A sum of squares for two coupled anharmonic coordinates

(a) A particle in two dimensions has H = −∇² + V with V = x⁴/2 + y⁴/2 + xy² + x²/4 (ħ²/2m = 1). E₀ is its lowest energy. Enclose E₀ between a sum of squares and a Gaussian.
(b) As in (a), with V = x⁴/2 + y⁴/2 + xy² + 2x².
(c) As in (a), with V = x⁴/2 + y⁴/2 + xy² + 4x².

Bounds are rounded outwards (lower ones down, upper ones up). Gaps and percentages come from the rounded numbers as printed.

(a) For any real vector field W, H = ΣAᵢ†Aᵢ + U with Aᵢ = ∂ᵢ + Wᵢ and U = V + div W − |W|². So E₀ ≥ min U.

W = (x/2, y/2) has div W = 1 and |W|² = x²/4 + y²/4, so
  U = x⁴/2 + y⁴/2 + xy² − y²/4 + 1
    = (1/2)(x² − y²/3 − 1/3)² + (4/9)(y² + 3x/8 − 25/32)² + (1/3)(xy + y)² + (13/48)(x + 25/52)² + 127/208
and E₀ ≥ 127/208 > 0.61.

W = (2x/3 + 1/3, 2y/3) has div W = 4/3 and |W|² = 4x²/9 + 4y²/9 + 4x/9 + 1/9, so
  U = x⁴/2 + y⁴/2 + xy² − 7x²/36 − 4y²/9 − 4x/9 + 11/9
    = (1/2)(x² − y²/6 − 19/36)² + (35/72)(y² + 24x/35 − 151/210)² + (1/6)(xy + y)² + (11/105)(x + 1/6)² + 179/216
and E₀ ≥ 179/216 > 0.82.

W = (y²/2 + x, y/2) has div W = 3/2 and |W|² = y⁴/4 + xy² + x² + y²/4, so
  U = x⁴/2 + y⁴/4 − 3x²/4 − y²/4 + 3/2
    = (1/2)(x² − 3/4)² + (1/4)(y² − 1/2)² + 37/32
and E₀ ≥ 37/32 > 1.15.

Upper bound. Let ψ² be Gaussian with variances (α, β) and mean (x₀, 0), so that its kinetic energy is 1/(4α) + 1/(4β). Here ⟨V⟩ = x₀⁴/2 + 3x₀²α + 3α²/2 + 3β²/2 + x₀β + x₀²/4 + α/4. With α = 2/5, β = 2/5 and x₀ = −1/5, E₀ ≤ (5/8 + 5/8) + (361/1250 + 6/25 − 2/25 + 11/100) = 2261/1250 < 1.81.

So 1.15 ≤ E₀ ≤ 1.81, a gap of 38% of the zero-point energy (1.76). Numerically (uncertified) E₀ ≈ 1.731. On the same scale the lower bounds 0.61, 0.82 and 1.15 miss it by 64%, 52% and 33%, and the upper by 4.5%.

(b) W = (2x/3, 2y/3) has div W = 4/3 and |W|² = 4x²/9 + 4y²/9, so
  U = x⁴/2 + y⁴/2 + xy² + 14x²/9 − 4y²/9 + 4/3
    = (1/2)(x² − 4/9)² + (1/2)(y² + x − 4/9)² + (3/2)(x + 4/27)² + 268/243
and E₀ ≥ 268/243 > 1.102.

W = (4x/3, 2y/3) has div W = 2 and |W|² = 16x²/9 + 4y²/9, so
  U = x⁴/2 + y⁴/2 + xy² + 2x²/9 − 4y²/9 + 2
    = (1/2)(x² − 7/9)² + (1/2)(y² + x − 4/9)² + (1/2)(x + 4/9)² + 3/2
and E₀ ≥ 3/2 = 1.5.

W = (4x/3 + 1/6, 2y/3) has div W = 2 and |W|² = 16x²/9 + 4y²/9 + 4x/9 + 1/36, so
  U = x⁴/2 + y⁴/2 + xy² + 2x²/9 − 4y²/9 − 4x/9 + 71/36
    = (1/2)(x² − 5/18)² + (1/2)(y² + x − 4/9)² + 1189/648
and E₀ ≥ 1189/648 > 1.834.

W = (y²/3 + 3x/2, 2y/3) has div W = 13/6 and |W|² = y⁴/9 + xy² + 9x²/4 + 4y²/9, so
  U = x⁴/2 + 7y⁴/18 − x²/4 − 4y²/9 + 13/6
    = (1/2)(x² − 1/4)² + (7/18)(y² − 4/7)² + 4049/2016
and E₀ ≥ 4049/2016 > 2.008.

Upper bound. Here ⟨V⟩ = x₀⁴/2 + 3x₀²α + 3α²/2 + 3β²/2 + x₀β + 2x₀² + 2α. With α = 3/10, β = 2/5 and x₀ = −1/10, E₀ ≤ (5/6 + 5/8) + (2881/20000 + 6/25 − 1/25 + 31/50) < 2.423.

So 2.008 ≤ E₀ ≤ 2.423, a gap of 17% of the zero-point energy. Numerically (uncertified) E₀ ≈ 2.3748. On the same scale the lower bounds 1.102, 1.500, 1.834 and 2.008 miss it by 54%, 37%, 23% and 15%, and the upper by 2.0%.

(c) W = (x, y) has div W = 2 and |W|² = x² + y², so
  U = x⁴/2 + y⁴/2 + xy² + 3x² − y² + 2
    = x⁴/2 + (1/2)(y² + x − 1)² + (5/2)(x + 1/5)² + 7/5
and E₀ ≥ 7/5 = 1.4.

W = (7x/4, 3y/4) has div W = 5/2 and |W|² = 49x²/16 + 9y²/16, so
  U = x⁴/2 + y⁴/2 + xy² + 15x²/16 − 9y²/16 + 5/2
    = (1/2)(x² − 1/16)² + (1/2)(y² + x − 9/16)² + (1/2)(x + 9/16)² + 1117/512
and E₀ ≥ 1117/512 > 2.18.

W = (15x/8 + 5/32, 3y/4) has div W = 21/8 and |W|² = 225x²/64 + 9y²/16 + 75x/128 + 25/1024, so
  U = x⁴/2 + y⁴/2 + xy² + 31x²/64 − 9y²/16 − 75x/128 + 2663/1024
    = (1/2)(x² − y²/5 − 37/320)² + (12/25)(y² + 25x/24 − 937/1536)² + x²y²/5 + (19/240)(x + 185/1216)² + 11739/4864
and E₀ ≥ 11739/4864 > 2.41.

W = (y²/4 + 41x/20, 3y/4) has div W = 14/5 and |W|² = y⁴/16 + 41xy²/40 + 1681x²/400 + 9y²/16, so
  U = x⁴/2 + 7y⁴/16 − xy²/40 − 81x²/400 − 9y²/16 + 14/5
    = (1/2)(x² − 17/80)² + (7/16)(y² − x/35 − 9/14)² + (27/2800)(x − 5/6)² + 33151/12800
and E₀ ≥ 33151/12800 > 2.58.

Upper bound. Here ⟨V⟩ = x₀⁴/2 + 3x₀²α + 3α²/2 + 3β²/2 + x₀β + 4x₀² + 4α. With α = 1/4, β = 1/2 and x₀ = −1/10, E₀ ≤ (1 + 1/2) + (1013/10000 + 3/8 − 1/20 + 26/25) = 29663/10000 < 2.97.

So 2.58 ≤ E₀ ≤ 2.97, a gap of 13% of the zero-point energy. Numerically (uncertified) E₀ ≈ 2.907. On the same scale the lower bounds 1.40, 2.18, 2.41 and 2.58 miss it by 52%, 25%, 17% and 11%, and the upper by 2.2%.